A sum of squares for free fermions on a graph of five sites and six bonds

The c are fermion operators, and n = c†c. There are N particles. Enclose the lowest eigenvalue E₀ of
  (a) H = −n₁ − n₄ − (3c†₁c₂ − c†₁c₃ − c†₂c₃ − c†₂c₄ − c†₃c₄ − c†₄c₅ + h.c.); N = 2
  (b) H = −n₁ − 3n₄ + (2c†₁c₂ + 2c†₁c₃ + 2c†₂c₃ + 2c†₂c₄ + 2c†₃c₄ + 2c†₄c₅ + h.c.); N = 2

Bounds are rounded outwards (lower ones down, upper ones up). Unless stated otherwise, percentages come from the rounded numbers as printed.

(a) The aim is to write the energy as a constant plus squares A†A, whose means cannot be negative. H is unchanged by complex conjugation. Average the ground state over the group that this generates, and write ≃ between operators that then have equal means. Then H ≃ −n₁ − n₄ − 6c†₁c₂ + 2c†₁c₃ + 2c†₂c₃ + 2c†₂c₄ + 2c†₃c₄ + 2c†₄c₅. Take
  A₁ = 5c₁ − 5c₂ − c₄
    A₁†A₁ = 25n₁ + 25n₂ + n₄ − (25c†₁c₂ + 5c†₁c₄ − 5c†₂c₄ + h.c.) ≃ 25n₁ + 25n₂ + n₄ − 50c†₁c₂ − 10c†₁c₄ + 10c†₂c₄
  A₂ = 4c₂ + 8c₃ + 5c₄ + 4c₅
    A₂†A₂ = 16n₂ + 64n₃ + 25n₄ + 16n₅ + (32c†₂c₃ + 20c†₂c₄ + 16c†₂c₅ + 40c†₃c₄ + 32c†₃c₅ + 20c†₄c₅ + h.c.) ≃ 16n₂ + 64n₃ + 25n₄ + 16n₅ + 64c†₂c₃ + 40c†₂c₄ + 32c†₂c₅ + 80c†₃c₄ + 64c†₃c₅ + 40c†₄c₅
  A₃ = 9c†₁ + 7c†₂ − 4c†₃ − c†₄
    A₃†A₃ = 147 − 81n₁ − 49n₂ − 16n₃ − n₄ − (63c†₁c₂ − 36c†₁c₃ − 9c†₁c₄ − 28c†₂c₃ − 7c†₂c₄ + 4c†₃c₄ + h.c.) ≃ 147 − 81n₁ − 49n₂ − 16n₃ − n₄ − 126c†₁c₂ + 72c†₁c₃ + 18c†₁c₄ + 56c†₂c₃ + 14c†₂c₄ − 8c†₃c₄
  A₄ = c†₂ + 2c†₃ − 4c†₄ + 2c†₅
    A₄†A₄ = 25 − n₂ − 4n₃ − 16n₄ − 4n₅ − (2c†₂c₃ − 4c†₂c₄ + 2c†₂c₅ − 8c†₃c₄ + 4c†₃c₅ − 8c†₄c₅ + h.c.) ≃ 25 − n₂ − 4n₃ − 16n₄ − 4n₅ − 4c†₂c₃ + 8c†₂c₄ − 4c†₂c₅ + 16c†₃c₄ − 8c†₃c₅ + 16c†₄c₅
  (Σn − 2) = −2 + n₁ + n₂ + n₃ + n₄ + n₅, whose mean is 0
Let W = 9A₁†A₁ + 2A₂†A₂ + 5A₃†A₃ + 15A₄†A₄ + 3(Σn − 2), and compare it with the energy term by term:
operator | coefficient in W | in 180H
c†₁c₂ | 9·(−50) + 5·(−126) = −1080 | −1080
c†₁c₃ | 5·72 = 360 | 360
c†₂c₃ | 2·64 + 5·56 + 15·(−4) = 348 | 360
c†₂c₄ | 9·10 + 2·40 + 5·14 + 15·8 = 360 | 360
c†₃c₄ | 2·80 + 5·(−8) + 15·16 = 360 | 360
c†₄c₅ | 2·40 + 15·16 = 320 | 360
n₁ | 9·25 + 5·(−81) + 3 = −177 | −180
n₄ | 9 + 2·25 + 5·(−1) + 15·(−16) + 3 = −183 | −180
c†₁c₄ | 9·(−10) + 5·18 = 0 | 0
n₂ | 9·25 + 2·16 + 5·(−49) + 15·(−1) + 3 = 0 | 0
c†₂c₅ | 2·32 + 15·(−4) = 4 | 0
n₃ | 2·64 + 5·(−16) + 15·(−4) + 3 = −9 | 0
c†₃c₅ | 2·64 + 15·(−8) = 8 | 0
n₅ | 2·16 + 15·(−4) + 3 = −25 | 0
1 | 5·147 + 15·25 + 3·(−2) = 1104 | 0
So 180H ≃ W − 1104 − 3n₁ + 9n₃ + 3n₄ + 25n₅ + 12c†₂c₃ − 4c†₂c₅ − 8c†₃c₅ + 40c†₄c₅. As ⟨W⟩ ≥ 0 and products of n's have means in [0, 1] and the other terms in [−½, ½], E₀ ≥ (−1104 − 3 − 6 − 2 − 4 − 20)/180 = −1139/180 ≥ −6.3278.

For an upper bound, take the state (unnormalized; a ket lists its sites' occupations, and its own creation operators stand in the order of those sites):
  |11000⟩ + 2|10100⟩ − 5|10010⟩ + 2|10001⟩ + 2|01100⟩ − 4|01010⟩ + 2|01001⟩ + 2|00110⟩ − |00101⟩ on sites 1, 2, 3, 4 and 5, with ⟨c†₁c₂⟩ = 4/9, ⟨c†₁c₃⟩ = −2/9, ⟨c†₂c₃⟩ = −8/63, ⟨c†₂c₄⟩ = −1/7, ⟨c†₃c₄⟩ = −2/7, ⟨c†₄c₅⟩ = −20/63, ⟨n₁⟩ = 34/63, ⟨n₄⟩ = 5/7
This gives −6·(4/9) + 2·(−2/9) + 2·(−8/63) + 2·(−1/7) + 2·(−2/7) + 2·(−20/63) = −34/7 from the hopping and −34/63 − 5/7 = −79/63 from the site terms. So ⟨H⟩ = −55/9 ≤ −6.1111.

Hence −6.3278 ≤ E₀ ≤ −6.1111, a gap of 4.5% of the energy that the trial state gains by hopping (4.857). Numerically (uncertified) E₀ ≈ −6.1402, so the lower bound has 87% of the slack. Of the unrounded lower bound's slack in the ground state, in shares rounded to add up, the squares in turn hold 8%, 6%, 6%, 5%, and the leftover terms 75%.

(b) H is unchanged by complex conjugation and the site permutation (2 3). Average the ground state over the group that these generate, and write ≃ between operators that then have equal means. Then H ≃ −n₁ − 3n₄ + 8c†₁c₂ + 4c†₂c₃ + 8c†₂c₄ + 4c†₄c₅. Take
  A₁ = c₁ − 2c₂ − 5c₄ − 9c₅
    A₁†A₁ = n₁ + 4n₂ + 25n₄ + 81n₅ − (2c†₁c₂ + 5c†₁c₄ + 9c†₁c₅ − 10c†₂c₄ − 18c†₂c₅ − 45c†₄c₅ + h.c.) ≃ n₁ + 4n₂ + 25n₄ + 81n₅ − 4c†₁c₂ − 10c†₁c₄ − 18c†₁c₅ + 20c†₂c₄ + 36c†₂c₅ + 90c†₄c₅
  A₂ = 3c₁ + 4c₂ + 4c₃ + 2c₄
    A₂†A₂ = 9n₁ + 16n₂ + 16n₃ + 4n₄ + (12c†₁c₂ + 12c†₁c₃ + 6c†₁c₄ + 16c†₂c₃ + 8c†₂c₄ + 8c†₃c₄ + h.c.) ≃ 9n₁ + 32n₂ + 4n₄ + 48c†₁c₂ + 12c†₁c₄ + 32c†₂c₃ + 32c†₂c₄
  A₃ = 3c†₁ − 2c†₂ − 4c†₃ + 9c†₄ − 3c†₅
    A₃†A₃ = 119 − 9n₁ − 4n₂ − 16n₃ − 81n₄ − 9n₅ + (6c†₁c₂ + 12c†₁c₃ − 27c†₁c₄ + 9c†₁c₅ − 8c†₂c₃ + 18c†₂c₄ − 6c†₂c₅ + 36c†₃c₄ − 12c†₃c₅ + 27c†₄c₅ + h.c.) ≃ 119 − 9n₁ − 20n₂ − 81n₄ − 9n₅ + 36c†₁c₂ − 54c†₁c₄ + 18c†₁c₅ − 16c†₂c₃ + 108c†₂c₄ − 36c†₂c₅ + 54c†₄c₅
  (Σn − 2) ≃ −2 + n₁ + 2n₂ + n₄ + n₅, whose mean is 0
Let W = A₁†A₁ + 5A₂†A₂ + A₃†A₃ − 72(Σn − 2):
operator | in W | in 36H
c†₁c₂ | −4 + 5·48 + 36 = 272 | 288
c†₂c₃ | 5·32 − 16 = 144 | 144
c†₂c₄ | 20 + 5·32 + 108 = 288 | 288
c†₄c₅ | 90 + 54 = 144 | 144
n₁ | 1 + 5·9 − 9 − 72 = −35 | −36
n₄ | 25 + 5·4 − 81 − 72 = −108 | −108
c†₁c₄ | −10 + 5·12 − 54 = −4 | 0
c†₁c₅ | −18 + 18 = 0 | 0
n₂ | 4 + 5·32 − 20 − 72·2 = 0 | 0
c†₂c₅ | 36 − 36 = 0 | 0
n₅ | 81 − 9 − 72 = 0 | 0
1 | 119 − 72·(−2) = 263 | 0
So 36H ≃ W − 263 − n₁ + 16c†₁c₂ + 4c†₁c₄. Thus E₀ ≥ (−263 − 1 − 8 − 2)/36 = −137/18 ≥ −7.6112.

For an upper bound, take the state:
  |11000⟩ + |10100⟩ − 5|10010⟩ + 2|10001⟩ + 2|01010⟩ − |01001⟩ + 2|00110⟩ − |00101⟩ + |00011⟩ on sites 1, 2, 3, 4 and 5, with ⟨c†₁c₂⟩ = ⟨c†₁c₃⟩ = −2/7, ⟨c†₂c₃⟩ = 1/7, ⟨c†₂c₄⟩ = ⟨c†₃c₄⟩ = −1/7, ⟨c†₄c₅⟩ = −1/3, ⟨n₁⟩ = 31/42, ⟨n₄⟩ = 17/21
This gives 8·(−2/7) + 4·(1/7) + 8·(−1/7) + 4·(−1/3) = −88/21 from the hopping and −31/42 − 3·(17/21) = −19/6 from the site terms. So ⟨H⟩ = −103/14 ≤ −7.3571.

Hence −7.6112 ≤ E₀ ≤ −7.3571, a gap of 6.1% of the energy that the trial state gains by hopping (4.190). Numerically E₀ ≈ −7.3857, so the lower bound has 89% of the slack. The squares hold 2%, 1%, 28%, and the leftover terms 69%.